The head of the 2 ← 0 band of ¹³C³¹P⁻

For the ¹Σ⁺ state of ¹³C³¹P⁻, let ρ = r/(1.609 Å) > 0 be the scaled bond length and z = 1 − 1/ρ. At rotational quantum number J, in cm⁻¹,

H_J = 0.711(−d²/dρ² + J(J + 1)/ρ²) + V, V = 458200z² − 396000z³ − 654000z⁴ + 55000z⁵ + 12000000z⁶.

The constant B = 0.711 belongs to the reduced mass 9.1585 u. V was fitted to CCSD(T)/def2-TZVPPD energies from 1.39 to 1.91 Å (rms error 5 cm⁻¹ about its unrounded minimum) and made to keep a single well outside that range; the rounded numbers define H_J.

Its eigenvalues are E(v, J), v = 0, 1, …. The R branch has lines R(J) = E(2, J + 1) − E(0, J). Find a J at which they stop rising and turn back, and prove it. All claims are about this model, not about experiment.

Bounds, including derived ones, are rounded outwards (lower ones down, upper ones up). Widths come from the rounded bounds, not all of which are printed.

An uncertified grid solution has rotational constants B₀ = 0.708516 and B₂ = 0.698519. With m = J + 1 the lines are then near 2245.02 + 1.407035m − 0.009997m², highest at J ≈ 69.4. The centrifugal term −4Dm³, with D = 0.711²/458200 = 1.10×10⁻⁶, moves this to 66.4, and the grid's own lines peak at J = 66. A proof needs opposite signs for

R(66) − R(65) = E(2, 67) − E(2, 66) − E(0, 66) + E(0, 65),
R(67) − R(66) = E(2, 68) − E(2, 67) − E(0, 67) + E(0, 66).

Upper bounds alone decide neither. Sharp lower bounds up to v = 2 need a rough one on v = 3. Sturm's theorem gives V ≥ 366000z² − 2 on z < 1. This Kratzer potential has the exact levels 366000·(1 − g/n²) − 2, with g = 366000/0.711 = 514767.932 and n = v + ½ + √(g + (J + ½)²). Hence E(3, 65) ≥ 6524 (n = 723.956926), E(3, 66) ≥ 6615 (n = 724.048529), E(3, 67) ≥ 6707 (n = 724.141508) and E(3, 68) ≥ 6801 (n = 724.235862).

At J = 67, the 3 functions ρ^(790.6 + k) exp(−780ρ), k = 0, 1, 2, have Ritz values θ = 3774.150, 4880.299, 5974.054, rounded up. The residuals (H − θᵢ)φᵢ of the Ritz vectors have the Gram matrix

G ≈ [251.01, −60.479, 2.8773; −60.479, 997.43, −218.49; 2.8773, −218.49, 2388.4].

The distances to 6707 are d = 2932.9, 1826.7, 732.95. Lehmann's lower bounds are the eigenvalues of the matrix form of Temple's formula,

θᵢδᵢⱼ − Gᵢⱼ/√(dᵢdⱼ) ≈ [3774.064, 0.026, −0.002; 0.026, 4879.752, 0.189; −0.002, 0.189, 5970.795],

namely E(0, 67) ≥ 3774.064, E(1, 67) ≥ 4879.752 and E(2, 67) ≥ 5970.795.

The table's first two rows take their upper bounds from ρ^790.6 to ρ^792.6, times exp(−780ρ), and each later row adds one power at either end. Widths of enclosures are relative to 2B = 1.422, the spacing of lines near the band's origin. Bounds that are not printed are kept to 6 decimals. Lehmann's times leave out optimizing the Kratzer potential and the exponents.

lower bounds | width of E(0, 67) | width of E(2, 67) | R(66) − R(65) | R(67) − R(66) | time
Kratzer | 4370% | 18300% | [−323, 324] | [−323, 324] | 200 ms
Lehmann, 3 functions | 6.0% | 229% | [−3.5, 3.4] | [−3.4, 3.4] | 30 ms
Lehmann, 5 functions | 0.0023% | 224% | [−3.2, 3.3] | [−3.2, 3.2] | 30 ms
Lehmann, 7 functions | 7.0×10⁻⁵% | 0.18% | [0.0029, 0.0081] | [−0.0194, −0.0144] | 30 ms
Lehmann, 9 functions | 7.0×10⁻⁵% | 0.013% | [0.00527, 0.00565] | [−0.01712, −0.01670] | 40 ms
Lehmann, 11 functions | 7.0×10⁻⁵% | 0.00014% | [0.005467, 0.005472] | [−0.016904, −0.016899] | 40 ms

Both signs are first decided with 7 functions. The last row gives

J | E(0, J) | E(2, J + 1) | R(J)
65 | [3588.211319, 3588.211320] | [5881.063564, 5881.063565] | [2292.852244, 2292.852246]
66 | [3680.464293, 3680.464294] | [5973.322007, 5973.322009] | [2292.857713, 2292.857716]
67 | [3774.075673, 3774.075674] | [6066.916486, 6066.916487] | [2292.840812, 2292.840814]

So the R branch of ¹³C³¹P⁻ turns back at J = 66, about 47.8 cm⁻¹ above the band's origin. The rigid estimate 69.4 is 3 lines too late, and the corrected one, 66.4, names the right line.

Gaps and ratios use the printed bounds unless stated. Intermediate decimals and uncertified values are each rounded from full precision, but the formula for the lines and both estimates of J use the printed constants.